A Delsarte–Yudin test of a cyclic code of length 73 and dimension 10 over GF(2) as a ground state of 1/(r² + 1) on S⁷²

N = 1024 classical particles lie on the unit sphere in ℝ⁷³, and r is the chord between two. The energy E sums 1/(r² + 1) over all 523776 pairs, and E₀ is its minimum. The candidate is the sequences of length 73 over GF(2) that obey the linear recurrence with characteristic polynomial z¹⁰ + z⁹ + z² + 1, with each symbol replaced by ±1 and the whole vector normalized.

Bounds are rounded outwards (lower ones down, upper ones up). Unlike other decimals, differences from a bound (also as percentages) use its printed value.

Words that differ in w places have the inner product 1 − (2/73)w. The code is linear, and listing it gives each word's partners as 73 at w = 28, 219 at w = 33, 219 at w = 36, 219 at w = 37, 219 at w = 40, 73 at w = 45, 1 at w = 73.

With t = x·y = 1 − r²/2, a pair has f(t) = 1/(3 − 2t). The zonal polynomials of S⁷² are P₁ = t, P₂ = (73t² − 1)/72, P₃ = (25t³ − t)/24, P₄ = (1925t⁴ − 150t² + 1)/1776, … Decimals are calculated from unrounded values, and then rounded.
t | partners n | f | P₂ | P₃ | P₄
−1 | 1 | 1/5 | 1 | −1 | 1
−17/73 | 73 | 73/253 | 3/73 | −1343/389017 | −0.00082950
−7/73 | 219 | 73/233 | −1/219 | 1197/389017 | −0.00012190
−1/73 | 219 | 73/221 | −1/73 | 221/389017 | 0.00054725
1/73 | 219 | 73/217 | −1/73 | −221/389017 | 0.00054725
7/73 | 219 | 73/205 | −1/219 | −1197/389017 | −0.00012190
17/73 | 73 | 73/185 | 3/73 | 1343/389017 | −0.00082950
So E/N = ½ Σ n f = 171.33996. The candidate's structure factors S_k = 1 + Σ n P_k are S₁ = 0, S₂ = 0, S₃ = 0, S₄ = 2.0652, so it's a 3-design. Any configuration's S_k are sums of squares, and for h = Σ c_k P_k,
2E/N = 1024c₀ − h(1) + Σ n (f − h) + Σ_(k≥1) c_k S_k.
A bound needs h ≤ f and c₁, c₂, … ≥ 0.

In an ideal 3-design, the 1023 partners would have Σt = −1, Σt² = 951/73, Σt³ = −1. Gauss quadrature puts them at the roots of 34675t² + 2628t − 439, that is at −0.1566, 0.0808, with weights 352.45, 670.55. Let h touch f nearby. The divided differences of f at −1/6, −1/6, 1/10, 1/10 are
order 0: 3/10, 3/10, 5/14, 5/14
order 1: 9/50, 3/14, 25/98
order 2: 9/70, 15/98
order 3: 9/98
Newton's products expand as
t + 1/6 = 1/6 + P₁
(t + 1/6)² = 109/2628 + (1/3) P₁ + (72/73) P₂
(t + 1/6)²(t − 1/10) = 11/26280 + (31/900) P₁ + (84/365) P₂ + (24/25) P₃
So h = 0.33537112 + (443/1960) P₁ + (54/365) P₂ + (108/1225) P₃. The slack f − h = (9/98)(t + 1/6)²(t − 1/10)²/(3/2 − t) is nonnegative on [−1, 1). Hence E₀/N ≥ (1024c₀ − h(1))/2 ≈ (1024 × 0.33537112 − 319/400)/2, and
171.3112 ≤ E₀/N ≤ 171.3400.

These bounds differ by 0.0288, which is 13% of the 0.217 saved over random positions. Of the slack, 53.8% comes from t = −1, 3.3% from t = −17/73, 4.2% from t = −7/73, 7.0% from t = −1/73, 5.7% from t = 1/73, under 0.1% from t = 7/73 and 26.0% from t = 17/73.

Lower degrees give 170.38 (degree 1, contacts at −0.001) and 170.97 (degree 2, contacts at −1, 0.012).